A Landau-level droplet of six spin-polarized fermions at L = 43 with Gaussian repulsion: bounds from smaller clusters

Six spin-polarized fermions in the plane are restricted to one Landau level, with orbitals of angular momentum 0, 1, 2, … and total angular momentum L = 43, which leaves 931 states. A pair of relative angular momentum m (odd) has the energy V_m = (9/10)^m, as for a Gaussian potential in the lowest level. Bound the least interaction energy E.

Bounds are rounded outwards (lower ones down, upper ones up), the certificate's constant down, and the first term of each S(x) up. Gaps come from the printed numbers.

The energy is Σ V_m n_m, where n_m ≥ 0 is the mean number of pairs with that m, so conditions on the n_m bound it from below. The m of the 15 pairs sum to 6/2 times the part of L that isn't in the centre of mass, so Σ m n_m ≤ 6·43/2 = 129, a mean m ≤ 43/5. The optimum, on the convex hull of V_m, is n₇ = 3 and n₉ = 12, with V₇ ≈ 0.4783 and V₉ ≈ 0.3874, so E ≥ 3·0.4783 + 12·0.3874 → 6.08.

The guiding-centre structure factor at wave number √x is a mean square. Averaged over directions, that says S(x) = 3 exp(x/2) + Σ n_m L_m(x) ≥ 0, with Laguerre's L_m. With the first term rounded up, that optimum has S(0.4) ≈ 3.67 + 3·(−0.458) + 12·(−0.492) ≈ −3.6. Imposing it at 19 points up to x = 5 gives 6.70, at n₁ ≈ 2.62, n₅ ≈ 1.71, n₁₁ ≈ 10.44 and n₁₃ ≈ 0.226 (rounded afterwards). The rounded certificate is V_m ≥ 0.8381 − 0.04 m + 0.18 L_m(0.4) + 0.0055 L_m(2.5) for m = 1, 3, …, 43, so E ≥ 15·0.8381 − 0.04·129 − 0.18·3.67 − 0.0055·10.48 ≥ 6.69. The unrounded certificate, which isn't printed, proves the stronger 6.70.

Clusters give another bound. Let e_k(M) be the least energy of k particles with angular momentum M. Any k of the six have the same energy per pair as the whole, and a mean internal M ≤ 43(k − 1)/5, so the lower convex hull of e_k over all M ≤ 43 bounds that energy. Only M near the mean are listed, but the hull also takes in the others, bounded by diagonalization or by the hull for k − 1.
k = 3, mean M ≤ 86/5: for M = 13 to 22, e₃ ≥ 1.6209, 1.5152, 1.3897, 1.3897, 1.3093, 1.1914, 1.1914, 1.1313, 1.0214, 1.0214. The hull rests on M = 15 and 18, so E ≥ (15/3)·[(4/15)·1.3897 + (11/15)·1.1914] ≥ 6.22.
k = 4, mean M ≤ 129/5: for M = 21 to 30, e₄ ≥ 3.068, 2.9384, 2.9278, 2.8208, 2.7197, 2.5977, 2.5977, 2.5064, 2.4156, 2.3004. The hull rests on M = 22 and 26, so E ≥ (15/6)·[(1/20)·2.9384 + (19/20)·2.5977] ≥ 6.53.
k = 5, mean M ≤ 172/5: for M = 30 to 39, e₅ ≥ 4.9473, 4.9018, 4.7928, 4.6737, 4.5822, 4.448, 4.4194, 4.324, 4.2155, 4.1348. The hull rests on M = 30 and 35, so E ≥ (15/10)·[(3/25)·4.9473 + (22/25)·4.448] ≥ 6.76.

From above, the best single configuration, in the orbitals 3, 6, 7, 8, 9, 10, has n₁, n₃, …, n₁₅ ≈ 2.60, 1.52, 1.58, 1.54, 1.83, 1.77, 1.44, 1.46 and, from all its unrounded n_m, E ≤ 7.25. Diagonalization gives 1.70, 1.66, 1.71, 1.79, 2.33, 2.15, 1.44, 0.87 and E ≤ 6.93.
bound | largest matrix | E ≥ | gap/6.93 | time
pairs | 1 | 6.08 | 12% | –
pairs and S(x) | 1 | 6.70 | 3.3% | 20 ms
k = 3 | 40 | 6.22 | 10% | 20 ms
k = 4 | 321 | 6.53 | 5.8% | 0.1 s
k = 5 | 918 | 6.76 | 2.5% | 0.9 s

For L = 40 to 45, the best of these methods, rerun at each L, put E in [7.12, 7.32], [7.00, 7.19], [6.88, 7.05], [6.76, 6.93], [6.64, 6.84], [6.54, 6.69].